Density-matrix conditions for a C₁₀H₁₀ non-Kekulé diradical with one triangle in the Hubbard model

The molecule is C₁₀H₁₀, with the SMILES [CH2]C(=CC=C)C([CH2])=C1C=C1. Its 10 carbons, numbered in that order, have one π orbital each, and the 10 bonds are 1–2–3–4–5, 6–7, 8–9–10, 2–6, 6–8 and 8–10. The Hamiltonian is H = −t Σ hᵢⱼ + U Σ nᵢ↑nᵢ↓, where hᵢⱼ = Σσ (c†ᵢσ cⱼσ + h.c.) hops along a bond. Here t = 1 and U = 3, so energies are in units of t.

We bound E₀, the lowest energy of this finite lattice model with 10 π electrons and any spin, by minimizing ⟨H⟩ under conditions that every two-electron density matrix obeys. The dual solutions are verified in interval arithmetic.

Bounds are rounded outwards (lower ones down, upper ones up, after a tiny safety margin that can shift even round values). Gaps, gains and their percentages come from the printed numbers.

The Hückel levels are −2.340, −1.830, −1.261, −0.706, 0, 0.486, 1 (twice), 1.519 and 2.131, so 10 free electrons close a shell below a gap of 0.486. The best determinant found, which breaks spin symmetry with |n↑ − n↓| up to 0.81, gives E₀ ≤ −5.419 and a Lanczos vector of spin 0 over 63,504 determinants gives E₀ ≤ −6.331, a correlation energy of 0.912.

Averaged over spin rotations and the symmetry (9↔10), the one- and two-electron density matrices have 1883 distinct entries, which fix ⟨H⟩ and are tied by ⟨Σnᵢ⟩ = 10 and ⟨c†c(Σnᵢ − 10)⟩ = 0. Condition D asks for ⟨A†A⟩ ≥ 0 for every combination A of products cc, which gives blocks of 55 singlet and 45 triplet pairs. Alone, it lets all 45 electron pairs take the ground state of two electrons with the one-body terms divided by 9. That energy is at least −0.4684 for a singlet and −0.4634 for a triplet, so E₀ ≥ 45×(−0.4684) = −21.0780. This puts 7.63 electrons in one orbital.

Q does the same for c†c†, and G for c†c less a constant, with 100 charge and 100 spin operators. T1 and T2 ask for ⟨A†A + AA†⟩ ≥ 0 with A made of ccc or of c†cc, in which three-electron terms cancel. Here their terms lie on at most two atoms or on one of the 11 connected triples. Symmetry splits the blocks further.

conditions | largest block | seconds | E₀ ≥ | gap/correlation energy
DQ | 46 | 2.7 | −8.399 | 227%
DG | 82 | 8.6 | −6.827 | 54%
DQG | 82 | 8.7 | −6.716 | 42%
DQG + T1 | 92 | 11 | −6.564 | 26%
DQG + T2 terms within a bond | 82 | 9.2 | −6.716 | 42%
DQG + T2 terms on any two atoms | 228 | 15 | −6.595 | 29%
DQG + T1 + T2 | 285 | 26 | −6.472 | 15%

The optima found violate the missing conditions by these lowest eigenvalues, for A with a unit vector of coefficients over distinct products of spin orbitals.

optimum | Q (singlet, triplet) | G (charge, spin) | T1 (spin ½, 3/2) | T2 (spin ½, 3/2)
D | −3.9, −3.9 | −16, −30 | −3.2, −2.4 | −18, −18
DQ | imposed | −0.50, −0.40 | −0.081, −0.052 | −0.50, −0.47
DG | −0.056, −0.014 | imposed | −0.040, −0.016 | −0.055, −0.028
DQG | imposed | imposed | −0.019, −0.039 | −0.034, −0.038
DQG + T1 | imposed | imposed | imposed | −0.019, −0.020

A most violated T2 operator at the DQG optimum has 0%, 22% and 78% of its weight on one, two and three atoms. Of the 0.244 that T1 and T2 gain together, T1 alone brings 62% and T2 within bonds 0%. Taking one block out of DQG lowers its unrounded bound by 0.242 for G's spin block, 0.087 for D's singlets, 0.087 for Q's singlets, 0.067 for G's charge block and 0.006 for Q's triplets, and by under 0.001 for D's triplets. Some of the uncertified optimal moments compare with the symmetry-averaged trial state's as follows.

moment | DQ | DQG | all five | trial state
⟨n₁⟩ | 1.021 | 1.025 | 1.019 | 1.011
⟨n₂⟩ | 1.017 | 1.025 | 1.017 | 1.008
⟨n₃⟩ | 1.021 | 1.027 | 1.018 | 1.007
⟨n₄⟩ | 1.014 | 1.018 | 1.008 | 1.002
⟨n₅⟩ | 1.017 | 1.020 | 1.014 | 1.003
⟨n₁↑n₁↓⟩ | 0.064 | 0.092 | 0.094 | 0.093
⟨n₂↑n₂↓⟩ | 0.084 | 0.151 | 0.157 | 0.156
⟨n₃↑n₃↓⟩ | 0.066 | 0.118 | 0.124 | 0.121
⟨n₄↑n₄↓⟩ | 0.080 | 0.138 | 0.136 | 0.134
⟨n₅↑n₅↓⟩ | 0.061 | 0.094 | 0.098 | 0.092
⟨h₁₂⟩ | 1.323 | 1.167 | 1.177 | 1.204
⟨h₂₃⟩ | 0.940 | 0.956 | 0.964 | 0.952
⟨h₂₆⟩ | 0.611 | 0.753 | 0.760 | 0.706
⟨h₃₄⟩ | 1.012 | 1.026 | 1.014 | 0.986
⟨h₄₅⟩ | 1.410 | 1.280 | 1.293 | 1.317
⟨S₁·S₂⟩ | −0.852 | −0.365 | −0.348 | −0.353
⟨S₂·S₃⟩ | −0.499 | −0.228 | −0.225 | −0.218
⟨S₂·S₆⟩ | −0.177 | −0.125 | −0.119 | −0.104
⟨S₃·S₄⟩ | −0.576 | −0.269 | −0.258 | −0.240
natural occupation 4 | 1.866 | 1.746 | 1.749 | 1.750
natural occupation 5 | 1.067 | 1.074 | 1.039 | 1.002
natural occupation 6 | 0.730 | 0.790 | 0.872 | 0.981
natural occupation 7 | 0.306 | 0.305 | 0.252 | 0.240

As U varies, the first three rungs give these lower bounds.

U | best determinant | trial spin | E₀ ≤ | DQ | DG | DQG | last gap/correlation energy
−4 | −24.535 | 0 | −25.813 | −180.001 | −26.237 | −26.082 | 21%
1 | −9.629 | 0 | −9.798 | −10.280 | −9.876 | −9.834 | 21%
2 | −7.178 | 0 | −7.734 | −9.136 | −8.111 | −7.995 | 47%
4 | −4.257 | 0 | −5.268 | −7.836 | −5.858 | −5.756 | 48%
8 | −2.221 | 0 | −3.002 | −6.344 | −3.648 | −3.558 | 71%
16 | −1.121 | 0 | −1.562 | −4.751 | −2.010 | −1.969 | 92%